Ground state of 22 particles with the logarithmic repulsion −ln r on a prolate spheroid

22 identical classical particles lie on the spheroid ρ² + (z/1.5)² = 1 (ρ is the distance from the z axis). Each of the 231 pairs adds v = −ln r, with r the straight-line distance. Enclose the lowest energy E₀ over all configurations.

Bounds are rounded outwards (lower ones down, upper ones up). Gaps come from the printed bounds.

The tangent in r² at r = 2.17 gives v ≥ −0.27473 − 0.10619r² (rounded outwards). All points lie in a ball of squared radius 2.25, so Σ_pairs r² ≤ 1089, and E₀ ≥ −179.2. A regular 22-gon at ρ = 1 has the distances 0.285, 0.563, 0.831, 1.081, 1.31, 1.511, 1.683, 1.819, 1.919, 1.98, 2. Unrounded, they give v = 1.2566, 0.57365, 0.18533, −0.078147, −0.26981, −0.41310, −0.52028, −0.59843, −0.65180, −0.68292, −0.69315, so E₀ ≤ −34.0.

The best of 600 numerical descents (point group D5d), with its particles grouped by place on the meridian, and with distances and energies from the unrounded positions:
particles | ρ | z | azimuths φ (°) | nearest r | Σv within
1 | 0 | 1.5 | – | 0.651 | 0
5 | 0.586 | 1.216 | 0 72 144 216 288 | 0.651 | 1.3251
5 | 0.95 | 0.467 | 36 108 180 252 324 | 0.952 | −3.5150
5 | 0.95 | −0.467 | 0 72 144 216 288 | 0.952 | −3.5150
5 | 0.586 | −1.216 | 36 108 180 252 324 | 0.651 | 1.3251
1 | 0 | −1.5 | – | 0.651 | 0
Pairs between rows add −99.0759. The total, verified and rounded up, gives E₀ ≤ −103.455.

Let K(x, x′) = Σ_m K_m(s, s′) cos m(φ − φ′), s being the place on the meridian. If each K_m is a positive semidefinite form in a few functions of s, then Σ_ij K, with i = j included, is a sum of squares. Subtracting it and sharing the one-body terms among the pairs gives E₀ ≥ 231 min [v − 2K(x, x′) + W(x) + W(x′)] with W = −K(x, x)/21. With functions adapted to the trial configuration above, a semidefinite program picks K at sampled positions, and the minimum is then bounded rigorously on small cells that cover all positions. Its dual, the relaxed optimum, is a pair distribution that no configuration need have. The table gives its (uncertified) particle count and mean z in zones cut midway between the rows above. Gaps are relative to 22a|v′(a)| = 22.0, with a = 0.651 the median nearest distance.
functions for m = 0, 1, … | relaxed optimum | lower bound | gap | seconds
5 3 1 | 1.36 at 1.48, 3.94 at 1.25, 5.77 at 0.58, 5.7 at −0.6, 3.49 at −1.23, 1.74 at −1.46 | −110.63 | 33% | 5.9
7 4 3 2 | 1.07 at 1.47, 5.47 at 1.2, 4.49 at 0.37, 4.61 at −0.39, 5.25 at −1.21, 1.11 at −1.46 | −106.03 | 12% | 6.5
9 7 6 4 3 1 | 1.24 at 1.49, 4.87 at 1.18, 4.9 at 0.45, 4.89 at −0.45, 4.61 at −1.17, 1.49 at −1.48 | −103.904 | 2.0% | 7.4
12 10 9 8 7 5 3 2 1 | 1.29 at 1.46, 4.61 at 1.19, 5.19 at 0.46, 4.84 at −0.46, 4.77 at −1.17, 1.3 at −1.46 | −103.565 | 0.50% | 15
13 12 12 11 9 8 7 5 4 2 1 | 0.95 at 1.47, 5.24 at 1.18, 4.91 at 0.43, 4.72 at −0.45, 5.22 at −1.18, 0.96 at −1.47 | −103.532 | 0.35% | 26

A harmonic costs nothing on a thin ring where its own sum vanishes. On the trial's first row of 5, the unrounded angles give Σ_ij cos m(φ − φ′) = 0, 0, 0, 0, 25, 0, 0, 0, 0, 25 for m = 1 to 10. Of the best kernel's gap of 0.077 (with shares from unrounded values), 36% is the trial's Σ_ij K, led by m = 0 (32%) and m = 5 (4%). Passing from sampled positions to whole cells loses 46%, and the rest is pairs above the minimum.

The number n of particles with |z| < 1.5 cos(5π/16) ≈ 0.833 is 10 in the trial and 9.43 in the best kernel's relaxed optimum. Adding up the table's zones by their means would give 9.63, but the cut runs through a zone. Once n is fixed, pairs with two, one or no particles there can have separate minima. For n = 10 a new kernel gives 45 × (−0.448105) + 120 × (−0.448133) + 66 × (−0.448197) ≥ −103.522. One more kernel is made for n = 0 to 9 together and one for n = 11 to 22 together (45 s in all), and each n takes the best bound from any kernel, the earlier ones included:
n | E, at least
0 | −103.530
1 | −103.529
2 | −103.528
3 | −103.527
4 | −103.526
5 | −103.525
6 to 7 | −103.524
8 | −103.523
9 to 10 | −103.522
11 | −103.521
12 | −103.518
13 | −103.515
14 | −103.513
15 | −103.510
16 | −103.507
17 | −103.505
18 | −103.502
19 | −103.500
20 | −103.497
21 | −103.494
22 | −103.492
No value of n is ruled out. In all, −103.530 ≤ E₀ ≤ −103.455, a gap of 0.34% against the tangent's 344%.